26 free fermions in an undecomino

· · · A B
C · D E ·
F · G · ·
H I J K ·

A to K are unit squares. Spinless fermions fill the lowest 26 levels λₙ of the continuum −∇² in their union, which has hard walls. Bound each level and the total energy. Do these levels obey Pólya's conjecture?

Bounds are rounded outwards (lower ones down, upper ones up), and the levels' ratios to Pólya's bound are rounded down. Gaps and percentages come from the printed bounds.

With area 11, the Li–Yau bound on the sum is 2π×26²/11 ≥ 386.1. Cutting the region into rectangles, and freeing each side that isn't entirely wall, lowers every level. A rectangle's levels are π² times the sum of (half-waves/length)² along x and y:

piece | size | hard on | levels/π²
AB | 2×1 | left, right, top | (1/2)² + (1/2)² = 1/2; 1 + (1/2)² = 5/4; (1/2)² + (3/2)² = 5/2; (3/2)² + (1/2)² = 5/2; 1 + (3/2)² = 13/4; too high: 2² + (1/2)² = 17/4
CF | 1×2 | left, right, top | 1 + (1/4)² = 17/16; 1 + (3/4)² = 25/16; 1 + (5/4)² = 41/16; too high: 1 + (7/4)² = 65/16
D | 1×1 | left, top | (1/2)² + (1/2)² = 1/2; (1/2)² + (3/2)² = 5/2; (3/2)² + (1/2)² = 5/2; too high: (3/2)² + (3/2)² = 9/2
E | 1×1 | right, bottom | (1/2)² + (1/2)² = 1/2; (1/2)² + (3/2)² = 5/2; (3/2)² + (1/2)² = 5/2; too high: (3/2)² + (3/2)² = 9/2
G | 1×1 | left, right | 1 + 0 = 1; 1 + 1 = 2; too high: 2² + 0 = 4
HIJK | 4×1 | left, right, bottom | (1/4)² + (1/2)² = 5/16; (1/2)² + (1/2)² = 1/2; (3/4)² + (1/2)² = 13/16; 1 + (1/2)² = 5/4; (5/4)² + (1/2)² = 29/16; (1/4)² + (3/2)² = 37/16; (1/2)² + (3/2)² = 5/2; (3/2)² + (1/2)² = 5/2; (3/4)² + (3/2)² = 45/16; 1 + (3/2)² = 13/4; too high: (7/4)² + (1/2)² = 53/16

Hard partitions raise every level:

piece | size | levels/π²
AE, DG | 1×2 | 1 + (1/2)² = 5/4; 1 + 1 = 2; 1 + (3/2)² = 13/4; 2² + (1/2)² = 17/4; 1 + 2² = 5; 2² + 1 = 5; too high: 2² + (3/2)² = 25/4
B | 1×1 | 1 + 1 = 2; 1 + 2² = 5; 2² + 1 = 5; too high: 2² + 2² = 8
CFH | 1×3 | 1 + (1/3)² = 10/9; 1 + (2/3)² = 13/9; 1 + 1 = 2; 1 + (4/3)² = 25/9; 1 + (5/3)² = 34/9; 2² + (1/3)² = 37/9; 2² + (2/3)² = 40/9; 1 + 2² = 5; 2² + 1 = 5; too high: 2² + (4/3)² = 52/9
IJK | 3×1 | (1/3)² + 1 = 10/9; (2/3)² + 1 = 13/9; 1 + 1 = 2; (4/3)² + 1 = 25/9; (5/3)² + 1 = 34/9; (1/3)² + 2² = 37/9; (2/3)² + 2² = 40/9; 1 + 2² = 5; 2² + 1 = 5; too high: (4/3)² + 2² = 52/9

Crouzeix–Raviart levels μₙ on triangles of diameter at most h give 1/λₙ ≤ 1/μₙ + (0.1893h)² (Liu). This proves λ₂₈ ≥ 45.2, which lets the Lehmann–Goerisch method turn 27 piecewise polynomial Ritz functions into lower bounds. Level by level, there are four lower bounds and two upper ones:

n | ≥ cut | ≥ enclosing 5×4 box | ≥ Liu | ≥ Lehmann | ≤ Ritz | ≤ partitioned
1 | 3.08 | 1.01 | 7.75 | 7.8508 | 7.8509 | 10.97
2 | 4.93 | 2.19 | 8.23 | 8.3352 | 8.3354 | 10.97
3 | 4.93 | 2.86 | 9.31 | 9.3997 | 9.3998 | 12.34
4 | 4.93 | 4.04 | 10.36 | 10.4588 | 10.4589 | 12.34
5 | 4.93 | 4.16 | 12.03 | 12.0968 | 12.0969 | 14.26
6 | 8.01 | 5.94 | 13.40 | 13.4987 | 13.4988 | 14.26
7 | 9.86 | 6.02 | 13.89 | 13.9993 | 13.9994 | 19.74
8 | 10.48 | 6.93 | 15.67 | 15.7791 | 15.7792 | 19.74
9 | 12.33 | 7.13 | 17.26 | 17.3750 | 17.3751 | 19.74
10 | 12.33 | 8.78 | 18.68 | 18.8150 | 18.8151 | 19.74
11 | 15.42 | 9.10 | 19.60 | 19.7392 | 19.7393 | 19.74
12 | 17.88 | 10.26 | 23.12 | 23.3523 | 23.3525 | 27.42
13 | 19.73 | 10.48 | 24.74 | 25.0136 | 25.0138 | 27.42
14 | 22.82 | 11.44 | 26.67 | 26.9599 | 26.9603 | 32.08
15 | 24.67 | 11.86 | 27.51 | 27.8803 | 27.8805 | 32.08
16 | 24.67 | 12.33 | 29.41 | 29.8721 | 29.8725 | 37.29
17 | 24.67 | 13.42 | 30.58 | 31.0349 | 31.0355 | 37.29
18 | 24.67 | 14.82 | 32.08 | 32.5766 | 32.5772 | 40.58
19 | 24.67 | 15.42 | 33.73 | 34.3450 | 34.3458 | 40.58
20 | 24.67 | 15.81 | 35.16 | 35.7555 | 35.7575 | 41.95
21 | 24.67 | 16.18 | 37.54 | 38.2330 | 38.2358 | 41.95
22 | 24.67 | 16.67 | 37.94 | 38.7695 | 38.7723 | 43.87
23 | 25.29 | 17.00 | 39.03 | 39.9377 | 39.9416 | 43.87
24 | 27.75 | 18.97 | 40.73 | 41.4920 | 41.4994 | 49.35
25 | 32.07 | 19.73 | 42.01 | 42.8054 | 42.8171 | 49.35
26 | 32.07 | 19.76 | 42.54 | 43.3973 | 43.4117 | 49.35

Below, bracketing sums the cut and partitioned columns, and the finer Liu row and the last row sum theirs. The other rows are separate runs. Rows with a polynomial degree use Lehmann–Goerisch and Ritz, on meshes that are plain or graded towards the re-entrant corners. Liu's totals are compared with the last upper bound.

method | size | total ≥ | total ≤ | gap/upper | time
bracketing | 6 and 5 pieces | 466 | 769 | 39% | –
Liu, h = 0.35 | 480 edges | 540.9 | – | 18% | 70 ms
Liu, h = 0.088 | 8256 edges | 648.9 | – | 1.5% | 1.3 s
degree 2 | 129 functions | no bound, as Ritz value 27 is 49.01 | 706.3 | – | 10 ms
degree 3 | 325 functions | no bound, as Ritz value 27 is 45.27 | 663.8 | – | 20 ms
degree 3, graded | 937 functions | 614 | 662 | 7.3% | 90 ms
degree 5, graded | 4461 functions | 658.772 | 658.823 | 0.0077% | 0.5 s

Pólya's λₙ ≥ 4πn/11 holds for all 26: in order, the levels are at least 6.87, 3.64, 2.74, 2.28, 2.11, 1.96, 1.75, 1.72, 1.68, 1.64, 1.57, 1.70, 1.68, 1.68, 1.62, 1.63, 1.59, 1.58, 1.58, 1.56, 1.59, 1.54, 1.51, 1.51, 1.49, 1.46 times as high. Summed, it would give 400.9, or 61% of the last upper bound.